Two proposed lower bounds for 8 electrons (4 up, 4 down) in a 2D trap

In the 2D continuum and in oscillator units, 8 electrons (4 up, 4 down) have H = Σ (pᵢ² + rᵢ²)/2 + Σ 3/(4rᵢⱼ), with 28 pairs. E is the lowest energy.
Test these claims.
(a) The oscillator shells give at least 16, and by convexity the classical potential energy is at least 31.5/6^(1/3), so E ≥ 16 + 31.5/6^(1/3).
(b) Use 1/r ≥ 3/(2·2.4) − r²/(2·2.4³). Each electron's 7 partners reduce its spring constant by 5.25/2.4³, and the terms rᵢ·rⱼ average to zero, so E ≥ 16·√(1 − 5.25/2.4³) + 31.5/2.4.

Final and intermediate bounds are rounded outwards (lower ones down, upper ones up) unless marked otherwise, with their coefficients rounded in the safe direction. The gap comes from the printed bounds.

1. A determinant. Fill the unit oscillator's orbitals, labelled by right and left circular quanta: (0,0) (1,0) (0,1) (2,0) for both spins. The pair distribution follows from the form factors ⟨a|e^(ik·r)|b⟩, quoted without e^(−x/2), where x = k²/2. Each mode contributes the Laguerre polynomial Lₙ(y) on the diagonal, and the squared modulus (m!/n!)y^(n−m)[Lₘ^(n−m)(y)]² between m < n quanta, with y = x/2. The squared form factors between different orbitals are x/2 for (0,0)(1,0), (0,0)(0,1); x²/8 for (0,0)(2,0); x²/4 for (1,0)(0,1); x − x²/2 + x³/16 for (1,0)(2,0); x³/16 for (0,1)(2,0).
The diagonal form factors sum to 8 − 4x + x²/4, whose square is 64 − 64x + 20x² − 2x³ + x⁴/16.
Exchange removes the sum of all squared moduli, 4 + 3x²/2 + x⁴/64 (each spin).
Halving the rest, Σ⟨e^(ik·rᵢⱼ)⟩ = (28 − 32x + 17x²/2 − x³ + x⁴/64)e^(−x). By Fourier transformation, xʲe^(−x) adds to ⟨rˢ⟩ the Gaussian's value times (−s/2)(1 − s/2)…(j − 1 − s/2).
In Σ⟨1/rᵢⱼ⟩ the powers of x count as 1, 1/2, 3/4, 15/8, … times √(π/2), which gives (28 − 16 + 51/8 − 15/8 + 105/1024)·√(π/2) ≤ 20.809.
No particle can lose a quantum, so the centre of mass is in its ground state, and the relative motion has the oscillator energy 8 + 7 = 15, half of it kinetic.

2. The upper bound. Stretching only the relative coordinates by t gives ⟨H⟩ ≤ 1 + 15/(2t²) + 15t²/2 + 15.607/t. At t = 1.23, E ≤ 30.00.

3. A bound that holds. 1/r is convex in r², so 1/r ≥ 3/(2d) − r²/(2d³) for any d > 0, which leaves a solvable oscillator. The sum of rᵢⱼ² is the particle number times the sum of squared distances from the centre of mass, so only the relative modes soften, to a frequency Ω. Here Ω² = 1 − 6/d³ and the constant is 31.5/d. Filling shells, the relative modes give at least 15Ω. At and near the optimized d:
d = 2.2: Ω = √(1 − 6/2.2³) ≥ 0.6606 and E ≥ 1 + 15·0.6606 + 31.5/2.2 ≥ 25.22
d = 2.4: Ω = √(1 − 6/2.4³) ≥ 0.7523 and E ≥ 1 + 15·0.7523 + 31.5/2.4 ≥ 25.40
d = 3: Ω = √(1 − 6/3³) ≥ 0.8819 and E ≥ 1 + 15·0.8819 + 31.5/3 ≥ 24.72

4. The claims.
(a) comes to 33.33 (rounded down), and is false: the trial state lies at least 3.33 below it. Both numbers use the whole trap.
(b) comes to about 25.73, which the bounds here don't decide. The argument fails. Σ rᵢ·rⱼ over pairs can be as low as −Σ rᵢ²/2, which replaces 7 by 8 for the relative modes.

Result: 25.40 ≤ E ≤ 30.00. The gap is 32.9% of the trial energy's rise above the free level, 30.00 − 16 = 14.